Lower bounds from spin-reflection positivity for a 12-site piece of the square lattice in the attractive Hubbard model

The sites, with one orbital each, lie on a square grid:

             1
 2   3   4   5   6
 7   8   9  10
        11  12

The 15 nearest-neighbour bonds are 2–3–4–5–6, 7–8–9–10, 11–12, 1–5, 2–7, 3–8, 4–9, 5–10, 9–11 and 10–12. The Hamiltonian is H = −t Σ hᵢⱼ + Σ εᵢnᵢ + U Σ nᵢ↑nᵢ↓, where hᵢⱼ = Σσ (c†ᵢσ cⱼσ + h.c.) hops along a bond. Here t = 1 and U = −6, so energies are in units of t. The site energy εᵢ is −2 on sites 1 and 6, and 0 elsewhere.

E(N) is the lowest energy of this finite lattice model with N electrons. We certify E(10) and its even neighbours.

Bounds are rounded outwards (lower ones down, upper ones up), unless marked ≈. Differences and percentages come from the printed numbers, and errors marked < are rounded up.

Every multiplet of 10 electrons has a state with five of each spin. Its amplitudes form a 792×792 matrix W, indexed by the up and down occupations a and b. H acts as L(W) = TW + WT + D∘W, where T is the one-body operator for five spinless fermions, ∘ multiplies entries and D(a, b) = −6a·b. So D is minus a Gram matrix.

Replacing a Hermitian W by |W| can't raise that term and changes no other, so some lowest state has W₀ ⪰ 0 (Lieb). If W ≻ 0 and L(W) ⪰ eW, then E(10) tr(W₀W) = tr(W₀L(W)) ≥ e tr(W₀W). This matrix form of Barta's bound needs only 792×792 factorizations for 627,264 amplitudes. The one-electron levels are −3.101, −2.478, −2, −1.827, −0.898, −0.467, −0.233, 0.314, 0.676, 1.272, 1.917 and 2.825. W = 1 has L(W) = 2T − 30, so the lowest five give e ≈ 2×(−10.304) − 30 = −50.608. The best determinant found gives −41.38873 and a converged Lanczos vector −42.52280. Errors below are measured from the latter, as shares of the correlation energy between the two, 1.13407.

The matrix exp(−βT) is a number-projected BCS state, and multiplying its entries by exp(−gD), a Gutzwiller factor, keeps it positive. With tr W² = 1 and δ = 10⁻⁷ added to the diagonal, the largest e and the Rayleigh quotient bracket E(10) (a dash is below −100):

β | g = 0 | g = 0.05 | g = 0.1 | g = 0.2 | g = 0.3
0.15 | [−46.1, −37.8] | [−47.0, −37.2] | [−47.8, −36.6] | [−48.9, −35.6] | [−49.7, −35.1]
0.3 | [−46.3, −39.8] | [−44.6, −39.5] | [−45.7, −38.9] | [−47.5, −37.6] | [−48.8, −36.7]
0.4 | [−61, −40.2] | [−43.8, −40.4] | [−44.6, −40.0] | [−46.7, −38.7] | [−48.3, −37.5]
0.7 | [–, −39.7] | [−58, −41.1] | [−43.7, −41.57] | [−45.0, −40.7] | [−47.1, −39.3]
1.5 | [–, −37.9] | [−81, −40.2] | [−54, −41.63] | [−45.6, −41.95] | [−46.3, −40.7]
3 | [–, −37.0] | [−95, −39.4] | [−63, −41.0] | [−51.6, −41.88] | [−49.6, −40.9]

The best lower bound here, at β = 0.7 and g = 0.1, errs by 104%, and the best upper bound, at β = 1.5 and g = 0.2, by 51%. Lanczos vectors grown from W = 1 needn't be positive, so δ is tuned for their lower bounds.

steps | least eigenvalue of W | δ | E(10) ≥ | error | E(10) ≤ | error
4 | −0.02 | 0.1 | −45.73 | 283% | −40.683 | 162%
8 | −0.01 | 0.3 | −47.50 | 439% | −42.377 | 13%
12 | −0.007 | 0.3 | −47.59 | 447% | −42.487 | 3.2%
16 | −0.002 | 0.03 | −47.22 | 414% | −42.5141 | 0.77%
24 | −6×10⁻⁴ | 0.03 | −47.27 | 419% | −42.52228 | 0.046%
32 | −10⁻⁴ | 0.003 | −46.76 | 374% | −42.52277 | 0.0026%
48 | −3×10⁻⁶ | 3×10⁻⁵ | −44.23 | 151% | −42.52280 | <0.0009%

After 141 Lanczos steps, W's eigenvalues begin 0.516, 0.340, 0.281, 0.254 and 0.232, and 118 of the 792 are below 10⁻⁷. With δ = 10⁻¹⁰ it proves −42.52282 ≤ E(10) ≤ −42.52280, in 6.5 s. Other sectors go the same way.

N | size of W | free electrons | E(N) ≥ | E(N) ≤ | E(N) − E(N − 2)
4 | 66 | −11.158 | −20.5291 | −20.5290 | –
6 | 220 | −15.158 | −28.4681 | −28.4680 | [−7.9391, −7.9389]
8 | 495 | −18.812 | −35.7575 | −35.7574 | [−7.2895, −7.2893]
10 | 792 | −20.608 | −42.5229 | −42.5228 | [−6.7655, −6.7653]
12 | 924 | −21.542 | −48.9909 | −48.9908 | [−6.4681, −6.4679]
14 | 792 | −22.008 | −55.2087 | −55.2086 | [−6.2179, −6.2177]

So at N = 10 the next pair costs 0.2972 to 0.2976 more than the last, against 0.862 for free electrons.